Inner projections for two particles in a two-dimensional trap, with inverse-quartic repulsion

Two particles in ℝ² have H = ½(p₁² + p₂² + r₁² + r₂²) + V in oscillator units, with V = 80/r⁴ at distance r. E is the lowest level with relative angular momentum 1 (as for polarized fermions) and an unexcited centre of mass.

Bounds are rounded outwards (lower ones down, upper ones up). Gaps come from the printed numbers.

Write the state as f(r) times the free r exp(−r²/4). On f, H = 3 + K + V, and means ⟨…⟩ have the weight r³ exp(−r²/2). Here Krᵏ = k rᵏ − k(k + 2) rᵏ⁻², so Kr = −3/r + r and Kr² = −8 + 2r². Its levels are 0, 2, 4, 6, … ⟨Krᵏ⟩ = 0 and ⟨r⟩ = μ = (3/2)√(π/2) ≈ 1.879971 give ⟨r⁻¹⟩ = (1/3)μ, ⟨r²⟩ = 4, ⟨r³⟩ = 5μ, ⟨r⁴⟩ = 24, ⟨r⁵⟩ = 35μ, ⟨r⁶⟩ = 192, ⟨r⁷⟩ = 315μ and ⟨r⁸⟩ = 1920.

Schwarz's inequality gives V ≥ |g⟩⟨g|/⟨g²/V⟩ for any g. Choosing g = (K − ε)f makes this weaker repulsion solvable: it lifts as many of K's levels above ε as the quadratic form G = ⟨fg⟩ + ⟨g²/V⟩ has negative directions. Try f = 1, with Kf = 0 and 1/V = r⁴/80:
⟨r⁴f²⟩ = ⟨r⁴⟩ = 24.
So G = (3/10)ε² − ε, negative from 0 to 3.333. K's next level is 2, so this proves only E − 3 ≥ 2.

At ε = 2.502, two levels must be lifted:
f = 1 − 0.154r − 0.0652r²
g = 0.462/r − 1.9804 + 0.231308r + 0.0327304r²
⟨fg⟩ ≈ −0.5459
⟨g²/V⟩ ≈ 0.2628;
f = 1 − 2.18r + 0.982r²
g = 6.54/r − 10.358 + 3.27436r − 0.492964r²
⟨fg⟩ ≈ ⟨6.54/r − 24.6152 + 32.27708r − 17.802625r² + 4.290083r³ − 0.48409065r⁴⟩ ≈ −2.3394
⟨g²/V⟩ ≈ ⟨0.534645r² − 1.693533r³ + 1.8764599r⁴ − 0.92849514r⁵ + 0.26167095r⁶ − 0.04035354r⁷ + 0.0030376688r⁸⟩ ≈ 2.3368.
G ≈ [[−0.2831, −0.000859], [−0.000859, −0.0026]] is negative definite, so E − 3 ≥ 2.502. Bazley's projection on 1, 2, 4, 8 and 16 of K's eigenfunctions gives 2.000, 2.372, 2.548, 2.56366 and 2.563873.

Building f from the first n of 1, r, r², …, with Rayleigh–Ritz in r, r², r³, …, encloses E − 3. Gaps are relative to V's shift of this level, about 2.56.
n | lower | upper | gap | time
2 | 1.99 | 3.12 | 44% | 10 ms
3 | 2.502 | 2.572 | 2.7% | 10 ms
4 | 2.555 | 2.571 | 0.63% | 10 ms
6 | 2.56367 | 2.56420 | 0.021% | 20 ms
8 | 2.56380 | 2.56406 | 0.010% | 30 ms
12 | 2.5639248 | 2.5639339 | 0.00036% | 60 ms
16 | 2.56392956 | 2.56392988 | 1.3×10⁻⁵% | 0.11 s
24 | 2.5639297440 | 2.5639297495 | 2.1×10⁻⁷% | 0.25 s
So 5.5639297440 ≤ E ≤ 5.5639297495.